Adding strictly correlated electrons to 7 sites of a triangular lattice

A finite lattice model has any number of electrons, at most one per site. Along two unit vectors at 60°, the sites are A (0,0), B (1,0), C (4,0), D (4,1), E (5,1), F (6,1), G (4,2):

  A B     C
           D E F
            G

The Coulomb pair energy 36/r is rounded to w = 36, 21, 18, 14, 12, 10, 9, 8, 8, 7, 6, 5 at squared distances r² = 1, 3, 4, 7, 9, 13, 16, 19, 21, 28, 31, 43. For 0 ≤ x ≤ 0.9 the mean occupations are ρ = A x, B 0.1 + x, C 0.9, D 0.8, E 0.9, F 0.5, G 0.6. A plan is a mixture of configurations (lists of occupied sites) with these means, and V(x) is the least mean repulsion of any plan.

The pair energies are
   B  C  D  E  F  G
A 36  9  8  6  5  7
B    12 10  8  6  8
C       36 21 14 18
D          36 18 36
E             36 36
F                21

Lower bounds. For a potential u on the sites, let c be the least of repulsion minus summed u over the 128 configurations. Averaging over a plan gives V(x) ≥ c + Σ u_i ρ_i(x), a line of slope u_A + u_B. Each u below is optimal at the stated x, and a configuration that attains c is in brackets.
1. At x = 0, u = (22, 28, 77, 108, 108, 68, 90) has c = 97 − 297 = −200 (ACEG) and Σuρ = 343.7 + 50x, so V ≥ 143.7 + 50x.
2. At x = 0.9, u = (66, 74, 96, 126, 122, 79, 105) has c = 261 − 563 = −302 (ABCDEF) and Σuρ = 406.9 + 140x, so V ≥ 104.9 + 140x.
3. Lines 1 and 2 cross at x ≈ 0.43, where u = (30, 38, 87, 118, 116, 74, 98) has c = 189 − 425 = −236 (ACDEF) and Σuρ = 376.7 + 68x, so V ≥ 140.7 + 68x.
4. Lines 1 and 3 cross at x ≈ 0.17, where u = (28, 34, 83, 114, 113, 73, 95) has c = 189 − 411 = −222 (ACDEF) and Σuρ = 364.5 + 62x, so V ≥ 142.5 + 62x.
5. Lines 2 and 3 cross at x ≈ 0.50, where u = (57, 65, 87, 118, 116, 74, 98) has c = 191 − 454 = −263 (ABDEG) and Σuρ = 379.4 + 122x, so V ≥ 116.4 + 122x.
6. Lines 3 and 4 cross at x = 0.3, where u = (28, 36, 85, 116, 114, 74, 96) has c = 189 − 417 = −228 (ACDEF) and Σuρ = 370.1 + 64x, so V ≥ 142.1 + 64x.
7. Lines 2 and 5 cross at x ≈ 0.64, where u = (64, 72, 94, 124, 121, 79, 103) has c = 261 − 554 = −293 (ABCDEF) and Σuρ = 401.2 + 136x, so V ≥ 108.2 + 136x.
8. Lines 5 and 7 cross at x ≈ 0.59, where u = (58, 66, 88, 118, 116, 74, 98) has c = 161 − 426 = −265 (ABCEG) and Σuρ = 380.4 + 124x, so V ≥ 115.4 + 124x.
9. Lines 2 and 7 cross at x ≈ 0.83, where u = (65, 73, 95, 125, 121, 79, 104) has c = 261 − 558 = −297 (ABCDEF) and Σuρ = 403.6 + 138x, so V ≥ 106.6 + 138x.

Upper bounds. At both ends, and wherever the highest line changes, a plan attains it:
x = 0: 0.4 CDEF + 0.2 CDEG + 0.2 CEG + 0.1 BDEG + 0.1 CDFG costs 0.4·161 + 0.2·183 + 0.2·75 + 0.1·134 + 0.1·143 = 143.7.
Lines 1 and 4, x = 1.2/12 = 0.1: 0.4 CDEF + 0.2 CDEG + 0.1 ACEG + 0.1 BCEG + 0.1 BDEG + 0.1 CDFG costs 0.4·161 + 0.2·183 + 0.1·97 + 0.1·103 + 0.1·134 + 0.1·143 = 148.7.
Lines 4 and 6, x = 0.4/2 = 0.2: 0.2 ACDEF + 0.2 BCEG + 0.2 CDEF + 0.2 CDEG + 0.1 BDEG + 0.1 CDFG costs 0.2·189 + 0.2·103 + 0.2·161 + 0.2·183 + 0.1·134 + 0.1·143 = 154.9.
Lines 6 and 3, x = 1.4/4 = 0.35: 0.35 ACDEF + 0.2 BCEG + 0.2 CDEG + 0.1 BCDFG + 0.1 BDEG + 0.05 BCDEF costs 0.35·189 + 0.2·103 + 0.2·183 + 0.1·179 + 0.1·134 + 0.05·197 = 164.5.
Lines 3 and 5, x = 24.3/54 = 0.45: 0.4 ACDEF + 0.2 BCEG + 0.15 BCDEG + 0.1 BCDFG + 0.1 BDEG + 0.05 ACDEG costs 0.4·189 + 0.2·103 + 0.15·221 + 0.1·179 + 0.1·134 + 0.05·213 = 171.3.
Lines 5 and 8, x = 1/2 = 0.5: 0.4 ACDEF + 0.2 BCDEG + 0.2 BCEG + 0.1 ABDEG + 0.1 BCDFG costs 0.4·189 + 0.2·221 + 0.2·103 + 0.1·191 + 0.1·179 = 177.4.
Lines 8 and 7, x = 7.2/12 = 0.6: 0.3 ACDEF + 0.2 ABCEG + 0.2 BCDEG + 0.1 ABDEG + 0.1 BCDEF + 0.1 BCDFG costs 0.3·189 + 0.2·161 + 0.2·221 + 0.1·191 + 0.1·197 + 0.1·179 = 189.8.
Lines 7 and 9, x = 1.6/2 = 0.8: 0.4 ABCDEF + 0.2 ABCEG + 0.1 ABDEG + 0.1 ACDEG + 0.1 BCDEG + 0.1 BCDFG costs 0.4·261 + 0.2·161 + 0.1·191 + 0.1·213 + 0.1·221 + 0.1·179 = 217.
Lines 9 and 2, x = 1.7/2 = 0.85: 0.4 ABCDEF + 0.2 ABCEG + 0.15 BCDEG + 0.1 ABCDFG + 0.1 ABDEG + 0.05 ACDEG costs 0.4·261 + 0.2·161 + 0.15·221 + 0.1·244 + 0.1·191 + 0.05·213 = 223.9.
x = 0.9: 0.4 ABCDEF + 0.2 ABCEG + 0.1 ABCDEG + 0.1 ABCDFG + 0.1 ABDEG + 0.1 BCDEG costs 0.4·261 + 0.2·161 + 0.1·287 + 0.1·244 + 0.1·191 + 0.1·221 = 230.9.
Mixing neighbouring plans attains it in between, so V is exact throughout. Its greatest sag below its end-to-end chord is 16, and relative to that the largest gap was 30% with 2 lines, 16% with 3 or 4, 4.7% with 5 or 6, 1.1% with 7 and 0.31% with 8.

At a kink two potentials are optimal, so their difference stops a combination of counts n from fluctuating:
x | slope | in every optimal plan
0.1 | 50 → 62 | 6n(ABCD) + 5n(EFG) = 22
0.2 | 62 → 64 | 2n(BCD) + n(EFG) = 6
0.35 | 64 → 68 | n(ABCDEG) = 4
0.45 | 68 → 122 | n(AB) = 1
0.5 | 122 → 124 | n(ABC) = 2
0.6 | 124 → 136 | 6n(ABCD) + 5n(EFG) = 28
0.8 | 136 → 138 | n(ABCDG) = 4
0.85 | 138 → 140 | n(ABCDEG) = 5
For any bias b between 68 and 122, V(x) − bx is least at x = 0.45. Of the slope's overall rise of 90, the kinks where the total number is sharp carry 12 at x = 0.1 (four electrons) and 12 at x = 0.6 (five electrons).